Ground state of 16 particles with the image-screened repulsion 1/r − 1/√(r² + 1) in a 2D harmonic trap

16 identical classical particles move in 2 dimensions, each with the energy U = ρ²/2 at distance ρ from the centre. Each of the 120 pairs adds v = 1/r − 1/√(r² + 1), with r the straight-line distance. Enclose the lowest energy E₀ over all configurations.

Bounds, including the cost of any other n, are rounded outwards (lower ones down, upper ones up). Gaps come from the printed bounds.

The tangent in r² at r = 1.77 gives v ≥ 0.16912 − 0.030658r² (rounded outwards). As Σ_pairs r² ≤ 16 Σρ², each particle is left with U − 0.490528ρ² ≥ 0, and E₀ ≥ 20.2. A regular 16-gon at ρ = 1.55 has the distances 0.605, 1.186, 1.722, 2.192, 2.578, 2.864, 3.04, 3.1. Unrounded, they give v = 0.798, 0.198, 0.0785, 0.0411, 0.0263, 0.0195, 0.0165, 0.0156, with U = 1.2013, so E₀ ≤ 38.20.

The best of 600 numerical descents (5 mirror lines), with its particles grouped by ρ, and with distances and energies from the unrounded positions:
particles | ρ | azimuths φ (°) | nearest r | ΣU | Σv within
1 | 0 | – | 0.868 | 0 | 0
5 | 0.868 | 36 108 180 252 324 | 0.868 | 1.883 | 1.839
10 | 1.62 to 1.79 | 0 36 72 108 144 180 216 252 288 324 | 0.92 to 1.05 | 14.596 | 3.477
Pairs between rows add 1.985 (1 with 2), 0.813 (1 with 3), 6.037 (2 with 3). The total, verified and rounded up, gives E₀ ≤ 30.630.

Let K(x, x′) = Σ_m K_m(ρ, ρ′) cos m(φ − φ′). If each K_m is a positive semidefinite form in a few functions of ρ, then Σ_ij K, with i = j included, is a sum of squares. Subtracting it and sharing the one-body terms among the pairs gives E₀ ≥ 120 min [v − 2K(x, x′) + W(x) + W(x′)] with W = [U − K(x, x)]/15. With functions adapted to the trial configuration above, a semidefinite program picks K at sampled positions, and the minimum is then bounded rigorously on small cells, and far out by the growth of U. Its dual, the relaxed optimum, is a pair distribution that no configuration need have. The table gives its (uncertified) particle count and mean ρ in zones cut midway between the rows above. Gaps are relative to 16a|v′(a)| = 11.9, with a = 0.924 the median nearest distance.
functions for m = 0, 1, … | relaxed optimum | lower bound | gap | seconds
3 2 1 1 | 0.13 at 0.16, 10.79 at 1, 5.08 at 1.74 | 26.08 | 38% | 6.0
4 2 2 2 1 1 | 1.65 at 0.3, 2.79 at 0.71, 11.56 at 1.57 | 28.26 | 20% | 5.3
5 4 3 3 2 2 1 1 1 | 0.35 at 0.14, 4.72 at 0.73, 10.93 at 1.64 | 30.272 | 3.0% | 7.1
7 5 5 4 4 4 3 3 2 2 1 1 1 | 0.95 at 0.14, 5.34 at 0.88, 9.71 at 1.72 | 30.587 | 0.36% | 9.0
9 7 7 6 6 5 5 5 4 4 3 3 3 2 2 2 1 1 1 | 0.95 at 0.02, 5.21 at 0.87, 9.84 at 1.71 | 30.614 | 0.13% | 13

A harmonic costs nothing on a thin ring where its own sum vanishes. On the trial's largest row, the unrounded angles give Σ_ij cos m(φ − φ′) = 0, 0, 0, 0, 0, 0, 0, 0, 0, 100, 0, 0, 0, 0 for m = 1 to 14. Most of the best kernel's gap of 0.016 is lost in passing from sampled positions to whole cells.

The number n of particles with ρ < 0.4375 is 1 in the trial and 0.95 in the best kernel's relaxed optimum. Once n is fixed, pairs with two, one or no particles there can have separate minima. For n = 1 a new kernel gives 15 × 0.256202 + 105 × 0.254969 ≥ 30.614. One more kernel is made for n = 0 and one for n = 2 to 16 together (45 s in all), and each n takes the best bound from any kernel, the earlier ones included:
n | E, at least
0 | 30.681
1 | 30.614
2 | 30.720
3 | 30.862
4 to 16 | 31.014
Every ground state thus has n = 1, and any other n costs at least 0.051 more. In all, 30.614 ≤ E₀ ≤ 30.630, a gap of 0.13% against the tangent's 88%.